Bazley's matrices for the lowest S state of two particles of masses 5 and 1 around a charge 20

In the continuum, with a fixed nucleus, in units of 1/20 bohr and 400 hartree,
H = p₁²/10 + p₂²/2 − 1/r₁ − 1/r₂ + 1/(20r₁₂).
Bound E, the bottom of the spectrum with L = 0 and even parity.

Final and intermediate bounds are rounded outwards (lower ones down, upper ones up), with their coefficients rounded in the safe direction. Gaps come from the printed bounds.

1. No repulsion. The lowest S levels Eₖ are −3 (1s1s), −21/8 (1s2s), −23/9 (1s3s) and −81/32 (1s4s), with the continuum at −5/2, so E ≥ −3. The radial functions, before normalizing, are
1s of particle 1: e^(−5r); 1s of particle 2: e^(−r); 2s of particle 2: (2 − r)e^(−r/2); 3s of particle 2: (27 − 18r + 2r²)e^(−r/3).

2. The matrix B of r₁₂. With x < y the two radii, r₁₂'s Legendre series contains (x²/(3y) + y)P₀. Call the radial integrals Dₖ. For example, particle 1's 1s cloud, spherically averaged, lies at a mean distance r + 1/(25r) − (1/(25r) + 0.1)e^(−10r) from a point at radius r.
B₁₁ = D₀ ≈ 1.53843
B₁₂ = D₀ ≈ −0.550873
B₂₂ = D₀ ≈ 6.00981
B₁₃ = D₀ ≈ −0.239540
B₂₃ = D₀ ≈ −1.84833
B₃₃ = D₀ ≈ 13.5044

3. Projecting the repulsion. On any span of these states, 1/(20r₁₂) ≥ B⁻¹/20 by Cauchy–Schwarz, while states outside it keep at least the next bare level. With 1s1s alone, B₁₁ ≤ 1.5385 gives E ≥ min(−3 + 1/(20·1.5385), −21/8) = −9131/3077 ≥ −2.96751.
For more states, let M = 20B + diag(1/(Eₖ − e)). By Sylvester's law of inertia, the projected operator has as many levels below e as there are Eₖ < e, less the number of M's negative pivots. Each M below comes from the rounded B, and its pivots have the same signs with the exact B.
With 1s2s added, at e = −2.96643, above one bare level, M ≈ [0.98010, −11.017460; −11.017460, 123.12506] has pivots 0.98, −0.72. So E ≥ −2.96643.
With 1s3s added, at e = −2.96615, above one bare level, M ≈ [1.22650, −11.017460, −4.790800; −11.017460, 123.12746, −36.96660; −4.790800, −36.96660, 272.5235] has pivots 1.23, 24.2, −11.1. So E ≥ −2.96615.
Likewise, at e = −2.61597, above two bare levels, M ≈ [28.16464, −11.017460, −4.790800; −11.017460, 9.45423, −36.96660; −4.790800, −36.96660, 286.6403] has pivots 28.2, 5.14, −7.42, so the second S level is at least −2.61597.

4. A trial state. Couple the orbitals e^(−21r) (s) and e^(−4r) (s), which have ⟨p²⟩ = 441 and 16, and ⟨1/r⟩ = 21 and 4.
The first has the potential 1/r − (1/r + 21)e^(−42r), which over the second's radial density 256r²e^(−8r) gives F⁰ ≈ 4 − 0.1024 − 0.08602 = 3.81158.
Multiplying the exponents by t gives ⟨H⟩ ≤ 52.1t² − 24.80942t, whose minimum at t ≈ 0.2381 proves E ≤ −2.95349.

Result: −2.96615 ≤ E ≤ −2.95349. Relative to the trial energy's rise above step 1, 0.04651, the gaps are 30.1% (one state), 27.8% (two states) and 27.2% (three states). A large basis gives −2.95355 (uncertified), 0.0126 above the lower bound and 0.00006 below the upper. Removing the outer particle within this sector takes between 181.3 and 186.5 hartrees.